Young-diagram inequalities for an SU(4) strip with four sites, three squares and three hexagons per cell

For each n ∈ ℤ, the sites aₙ, bₙ, cₙ and dₙ have four states (colours), P swaps two sites, and

H = Σₙ [P(aₙ, bₙ) + P(cₙ, dₙ) + P(aₙ, dₙ) + P(bₙ, cₙ) + P(bₙ, aₙ₊₁) + P(dₙ, cₙ₊₁) + P(cₙ, bₙ₊₁)].

Bound the ground-state energy per cell, e, in exact rationals.

Bounds are rounded outwards (lower ones down, upper ones up), but values after ≈ are rounded to the nearest. The gap and percentages come from the printed bounds.

Averaged over n, let x = ⟨P(aₙ, bₙ) + P(cₙ, dₙ)⟩/2, y = ⟨P(aₙ, dₙ)⟩, z = ⟨P(bₙ, cₙ)⟩, u = ⟨P(bₙ, aₙ₊₁) + P(dₙ, cₙ₊₁)⟩/2 and v = ⟨P(cₙ, bₙ₊₁)⟩, so that e = 2x + y + z + 2u + v. A block here is two groups of sites, with one coupling inside each and one between them. The sum P(A) of all swaps in a group equals Σ(column − row) over the boxes of its Young diagram, which has at most four rows and is written by row lengths. The swaps across are P(A; B) = P(A ∪ B) − P(A) − P(B), and α⊗β → γ gives the diagrams of A, B and A ∪ B. A block's lowest level, averaged over its images under the lattice's symmetries, is a linear inequality on the means, and a linear program combines these.

Single bonds give x ≥ −1, y ≥ −1, z ≥ −1, u ≥ −1 and v ≥ −1, so e ≥ −2 − 1 − 1 − 2 − 1 = −7. Such blocks of three or four gain nothing in x, y, z, u and v alone.

Blocks of five sites:
- P(c₁, a₂, c₂, a₃; b₂) is least for [211]⊗[1] → [2111], at −5 + 2 = −3, so x + z + u + v ≥ −3 (the last optimum had −4).
Then e = x + (x + z + u + v) + y + u ≥ −1 − 3 − 1 − 1 = −6. An optimal point is x = −1, y = −1, z = −1, u = −1, v = 0. Such blocks of six gain nothing in x, y, z, u and v alone.

Bring in the uncoupled p = ⟨P(aₙ, cₙ) + P(bₙ, dₙ)⟩/2, which must cancel in the end:
- 2P(b₁, d₁; a₁) − P(b₁, d₁) is least for [11]⊗[1] → [111], at 2(−3 + 1) − (−1) = −3, tied with [2]⊗[1] → [21], so 2x + 2y − p ≥ −3.
- P(c₁, a₂, c₂, d₂, a₃; b₂) is least for [221]⊗[1] → [2211], at −5 + 2 = −3, tied with [311]⊗[1] → [3111], so x + z + u + v + p ≥ −3.
Then e = (1/2)(2x + 2y − p) + (1/2)(x + z + u + v) + (1/2)(x + z + u + v + p) + u ≥ −3/2 − 3/2 − 3/2 − 1 = −11/2 = −5.5. An optimal point is x = −1/2, y = −1, z = −1, u = −1, v = −1/2, p = 0.

Bring in the uncoupled q = ⟨P(bₙ, bₙ₊₁) + P(cₙ, cₙ₊₁)⟩/2 and r = ⟨P(aₙ, cₙ₊₁) + P(bₙ, dₙ₊₁)⟩/2, which must cancel in the end:
- 2P(b₁, d₁, c₂; a₁, c₁) − P(a₁, c₁) is least for [111]⊗[2] → [2111], at 2(−5 + 3 − 1) − 1 = −7, tied with [21]⊗[11] → [2111] and [21]⊗[2] → [221], so 4x + 2y + 2z − p + 2q + 2r ≥ −7.
- 3P(a₁, c₁, c₂; d₁) − P(a₁, c₁, c₂) is least for [111]⊗[1] → [1111], at 3(−6 + 3) − (−3) = −6, tied with [21]⊗[1] → [211] and [3]⊗[1] → [31], so 3x + 3y + 3u − p − q − r ≥ −6.
- P(a₁, c₁, d₁, a₂; b₁, c₂) is least for [211]⊗[2] → [2211], at −5 + 2 − 1 = −4, tied with [22]⊗[11] → [2211], [22]⊗[2] → [222] and [31]⊗[11] → [3111], so x + z + 2u + 2p + q + r ≥ −4.
Then e = (1/17)(4x + 2y + 2z − p + 2q + 2r) + (5/17)(3x + 3y + 3u − p − q − r) + (12/17)(x + z + u + v) + (3/17)(x + z + 2u + 2p + q + r) + (1/17)u + (5/17)v ≥ −7/17 − 30/17 − 36/17 − 12/17 − 1/17 − 5/17 = −91/17 ≈ −5.3529. An optimal point is x = −49/102, y = −89/102, z = −53/102, u = −1, v = −1, p = 1/17, q = −19/51, r = −38/51.

All two-group blocks of up to six among seven consecutive sites (ordered a₁, b₁, c₁, d₁, a₂, …), with 15 unknowns, give e ≥ −5.2073 from 15 inequalities, a separate certificate that is not printed. The uncoupled p, q and r were picked with hindsight, by trying subsets of the means in this program's certificate.

From above, take products of antisymmetrized blocks. A swap is −1 inside one, and between blocks its mean is the chance of equal colours. Periods of 1, 2 and 3 cells were searched.
- Single sites, repeated every cell: give colour 1 to a₁, c₁ and colour 2 to b₁, d₁. Then x = 0, y = 0, z = 0, u = 0 and v = 0, so e ≤ 0.
- Pairs, repeated every three cells: antisymmetrize a₁b₁ in colours {1, 2}, c₁d₁ in colours {3, 4}, a₂d₂ in colours {3, 4}, b₂c₂ in colours {1, 2}, a₃b₃ in colours {3, 4} and c₃d₃ in colours {1, 2}. Then x = (−4×1 + 2×0)/6 = −2/3, y = (2×0 − 1)/3 = −1/3, z = (2×0 − 1)/3 = −1/3, u = 0 and v = (2×0 + 1/2)/3 = 1/6, so e ≤ −11/6 ≈ −1.8333.
- Up to four sites, repeated every cell: antisymmetrize a₁b₁c₁d₁ in a singlet. Then x = −1, y = −1, z = −1, u = 1/4 and v = 1/4, so e ≤ −13/4 = −3.25.

Numerically, weighted clusters of 8 sites certify e ≥ −4.670 (0.5 s for the best cluster tried), and a matrix-product state of bond dimension 32 certifies e ≤ −3.857 (9 s). The gap between the rational bounds −5.2073 (from all two-group blocks) and −13/4 is 1.96, about 35% of the best upper bound's depth below the infinite-temperature energy of 1.75.

The matrix-product state has x = −0.886, y = −0.851, z = −0.841, u = −0.232, v = 0.069, p = −0.776, q = 0.247 and r = 0.241 (uncertified).

With coupling J on the v bonds, e = 2x + y + z + 2u + Jv. Leaving out the uncoupled pairs, the inequalities above give:

J | optimal x, y, z, u, v | e ≥
0 to 1 | −1, −1, −1, −1, 0 | −6
1 to 4 | −1, −1, 0, −1, −1 | −5 − J